Building the Kantorovich potential of six dipoles on 13 sites of a kagome lattice

A finite lattice model has six dipoles, at most one per site. Along two unit vectors at 60°, the sites are A (3,0), B (3,1), C (4,1), D (1,2), E (3,2), F (0,3), G (1,3), H (2,3), J (3,3), K (1,4), L (3,4), M (0,5), P (1,5):

     A
      B C
   D   E
  F G H J
     K   L
    M P

The dipolar pair energy 200/r³ is rounded to w = 200, 38, 25, 11, 7, 5, 4, 3, 2 at squared distances r² = 1, 3, 4, 7, 9, 12, 13, 16, 19. The mean occupations are ρ = A 0.25, B 0.3, C 0.35, D 0.3, E 0.5, F 0.25, G 0.35, H 0.55, J 0.8, K 0.5, L 0.95, M 0.35, P 0.55. A plan is a mixture of configurations (lists of occupied sites) with these means, and V is the least mean repulsion of any plan. No quantum state with these occupations has less.

The pair energies are
    B   C  D   E   F   G   H   J   K   L   M   P
A 200  38 25  25   7  11  11   7   5   3   2   2
B     200 38 200  11  25  38  25  11   7   4   5
C         11 200   5  11  25  38   7  11   3   4
D             25 200 200  38  11  25   5  11   7
E                 11  38 200 200  25  25   7  11
F                    200  25   7  38   4  25  11
G                        200  25 200  11  38  25
H                            200 200  38  25  38
J                                 38 200  11  25
K                                     25 200 200
L                                         11  38
M                                            200

Given any potential u on the sites, call a configuration's repulsion minus its sum of u its net energy. If c is the lowest of the 1716 net energies, averaging gives V ≥ c + Σ u_i ρ_i. Start from the Fermi–Amaldi potential, 5/6 of Σ_{j≠i} w_ij ρ_j, rounded: u = A 98, B 250, C 199, D 174, E 395, F 166, G 342, H 447, J 394, K 376, L 203, M 227, P 225. The lowest is AEFHLM, with c = 419 − 98 − 395 − 166 − 447 − 203 − 227 = −1117, so V ≥ −1117 + 1725.15 = 608.15.

If every lowest configuration has at most k dipoles in a set S, but ρ(S) > k, raising u on S by δ gains δ(ρ(S) − k), until a fuller configuration ties. Each step scans many sets for an S with a large gain. It lists the configurations that are lowest, then one that ties with them soonest and its present net energy.
1. S = BCEJKL has ρ = 3.4 but gets 2 from AEFHLM. BCFJKL has 5 there, at 627 − 250 − 199 − 166 − 394 − 376 − 203 = −961, so δ = 156/3 = 52. Now u = (98, 302, 251, 174, 447, 166, 342, 447, 446, 428, 255, 227, 225), c = −1221, V ≥ 680.95.
2. S = CDEGHJLP has ρ = 4.35 but gets at most 3 from AEFHLM, BCFJKL, BEFKLM. ADEJKL has 4 there, at 644 − 98 − 174 − 447 − 446 − 428 − 255 = −1204, so δ = 17. Now u = (98, 302, 268, 191, 464, 166, 359, 464, 463, 428, 272, 227, 242), c = −1272, V ≥ 703.9.
3. S = GHKP has ρ = 1.95 but gets 1 from ADEJKL, AEFHLM, BCDJKL, BCFJKL. ACFHJP has 2 there, at 443 − 98 − 268 − 166 − 464 − 463 − 242 = −1258, so δ = 14. Now u = (98, 302, 268, 191, 464, 166, 373, 478, 463, 442, 272, 227, 256), c = −1286, V ≥ 717.2.
4. S = ABCEHJKLMP has ρ = 5.1 but gets 5 from ACFHJP, ACGJKL, ADEJKL, AEFHLM, BCDJKL, BCFJKL, BCGJKL. ACEHKL has 6 there, at 838 − 98 − 268 − 464 − 478 − 442 − 272 = −1184, so δ = 102. Now u = (200, 404, 370, 191, 566, 166, 373, 580, 565, 544, 374, 329, 358), c = −1796, V ≥ 727.4.
5. S = DFGHJKLMP has ρ = 4.6 but gets at most 4 from ACEHKL, ACEKLM, ACFHJP, ACGJKL, ADEJKL, AEFHLM, BCDJKL, BCFJKL, BCGJKL, BCHKLM. BFHJLM has 5 there, at 631 − 404 − 166 − 580 − 565 − 374 − 329 = −1787, so δ = 9. Now u = (200, 404, 370, 200, 566, 175, 382, 589, 574, 553, 383, 338, 367), c = −1832, V ≥ 732.8.
6. S = CDEFGHJKLMP has ρ = 5.45 but gets 5 from ACFHJP, ACGJKL, ADEJKL, AEFHLM, BCDJKL, BCFJKL, BCGJKL, BCHKLM, BFHJLM. CDEKLP has 6 there, at 619 − 370 − 200 − 566 − 553 − 383 − 367 = −1820, so δ = 12. Now u = (200, 404, 382, 212, 578, 187, 394, 601, 586, 565, 395, 350, 379), c = −1892, V ≥ 738.2.
7. S = HJKLP has ρ = 3.35 but gets at most 3 from ACFHJP, ACGJKL, ADEJKL, AEFHLM, BCDJKL, BCFJKL, BCGJKL, BCHKLM, BFHJLM, CDEKLP. ACHJKL has 4 there, at 846 − 200 − 382 − 601 − 586 − 565 − 395 = −1883, so δ = 9. Now u = (200, 404, 382, 212, 578, 187, 394, 610, 595, 574, 404, 350, 388), c = −1919, V ≥ 741.35.
8. S = DEFGHJKLMP has ρ = 5.1 but gets at most 5 from ACFHJP, ACGJKL, ACHJKL, ADEJKL, BCDJKL, BCFJKL, BCGJKL, BCHKLM, BFHJLM, CDEKLP. DEJKLM has 6 there, at 819 − 212 − 578 − 595 − 574 − 404 − 350 = −1894, so δ = 25. Now u = (200, 404, 382, 237, 603, 212, 419, 635, 620, 599, 429, 375, 413), c = −2044, V ≥ 743.85.
9. S = GHJK has ρ = 2.2 but gets at most 2 from ADEJKL, BFHJLM, CDEKLP, DEJKLM. AEGJKL has 3 there, at 838 − 200 − 603 − 419 − 620 − 599 − 429 = −2032, so δ = 12. Now u = (200, 404, 382, 237, 603, 212, 431, 647, 632, 611, 429, 375, 413), c = −2068, V ≥ 746.25.
10. S = CFGKMP has ρ = 2.35 but gets at most 2 from ADEJKL, AEGJKL, BFHJKL, BFHJLM, DEJKLM. BGJKLP has 3 there, at 860 − 404 − 431 − 632 − 611 − 429 − 413 = −2060, so δ = 8. Now u = (200, 404, 390, 237, 603, 220, 439, 647, 632, 619, 429, 383, 421), c = −2084, V ≥ 749.05.
11. S = CEGHMP has ρ = 2.65 but gets at most 2 from AEGJKL, BFHJKL, BFHJLM, BGJKLP, DEJKLM. CDEKLP has 3 there, at 619 − 390 − 237 − 603 − 619 − 429 − 421 = −2080, so δ = 4. Now u = (200, 404, 394, 237, 607, 220, 443, 651, 632, 619, 429, 387, 425), c = −2092, V ≥ 751.65.
12. S = EHJLP has ρ = 3.35 but gets 3 from AEGJKL, BFHJLM, BGJKLP, CDEKLP, CDHJLM, DEJKLM. AEGJLP has 4 there, at 646 − 200 − 607 − 443 − 632 − 429 − 425 = −2090, so δ = 2. Now u = (200, 404, 394, 237, 609, 220, 443, 653, 634, 619, 431, 387, 427), c = −2098, V ≥ 752.35.
13. S = CEFGHJKLMP has ρ = 5.15 but gets 5 from AEGJKL, AEGJLP, BFHJLM, BGJKLP, CDEKLP, CDHJLM, DEJKLM. CGHJLM has 6 there, at 847 − 394 − 443 − 653 − 634 − 431 − 387 = −2095, so δ = 3. Now u = (200, 404, 397, 237, 612, 223, 446, 656, 637, 622, 434, 390, 430), c = −2113, V ≥ 752.8.
14. S = ACFHJKLP has ρ = 4.2 but gets at most 4 from AEGJKL, AEGJLP, BFHJLM, BGJKLP, CDEKLP, CDHJLM, CGHJLM, DEJKLM. AEFJKP has 5 there, at 612 − 200 − 612 − 223 − 637 − 622 − 430 = −2112, so δ = 1. Now u = (201, 404, 398, 237, 612, 224, 446, 657, 638, 623, 435, 390, 431), c = −2117, V ≥ 753.
15. S = EHJKLMP has ρ = 4.2 but gets 4 from AEFJKP, AEGJKL, AEGJLP, BFHJLM, BFHJLP, BGJKLP, CDEKLP, CDHJKP, CDHJLM, CDJKLP, CGHJLM. AEHKLM has 5 there, at 802 − 201 − 612 − 657 − 623 − 435 − 390 = −2116, so δ = 1. Now u = (201, 404, 398, 237, 613, 224, 446, 658, 639, 624, 436, 391, 432), c = −2121, V ≥ 753.2.

No set is short now, yet the lowest configurations still can't be mixed into ρ. Maximizing over all potentials at once, a linear program, gives u = (200, 409.5, 398.5, 239.5, 618.5, 221.5, 448.5, 662, 639.5, 623, 435, 390, 431), c = −2126.5 and V ≥ 753.275. Its lowest configurations do yield a plan, which attains that bound:
probability | configuration | repulsion | sum of u
0.175 | BFHJLP | 672 | 2798.5
0.15 | CGHJLM | 847 | 2973.5
0.125 | CDEKLP | 619 | 2745.5
0.1 | AEGJKL | 838 | 2964.5
0.1 | DEJKLP | 860 | 2986.5
0.075 | AEGJLP | 646 | 2772.5
0.075 | AEHKLM | 802 | 2928.5
0.075 | BFHJLM | 631 | 2757.5
0.05 | CDHJKP | 867 | 2993.5
0.025 | BEJKLM | 989 | 3115.5
0.025 | BGJKLP | 860 | 2986.5
0.025 | CDHJLM | 638 | 2764.5
Hence V = 0.175·672 + 0.15·847 + 0.125·619 + 0.1·838 + 0.1·860 + 0.075·646 + 0.075·802 + 0.075·631 + 0.05·867 + 0.025·989 + 0.025·860 + 0.025·638 = 753.275, which is 281.84 below the mean field, Σ_{i<j} w_ij ρ_i ρ_j ≈ 1035.11. Relative to that 281.84, the gap was 51% initially, 9.2% after step 4, 3.3% after step 8, 0.33% after step 12 and 0.027% after step 15.

Other starting points would have given:
trial potential | u, rounded | lowest | V ≥ | gap
zero | 0, 0, 0, 0, 0, 0, 0, 0, 0, 0, 0, 0, 0 | ACFHLM | 233 | 185%
the Hartree potential Σ_{j≠i} w_ij ρ_j | 118, 300, 239, 209, 475, 199, 411, 536, 473, 451, 244, 272, 270 | AEFHLM | 646.15 | 38%
the potential of ρ less the one unit of charge nearest the site (its own first) | 42, 160, 109, 85, 375, 65, 281, 446, 433, 351, 234, 142, 180 | AEGJLP | 663.45 | 32%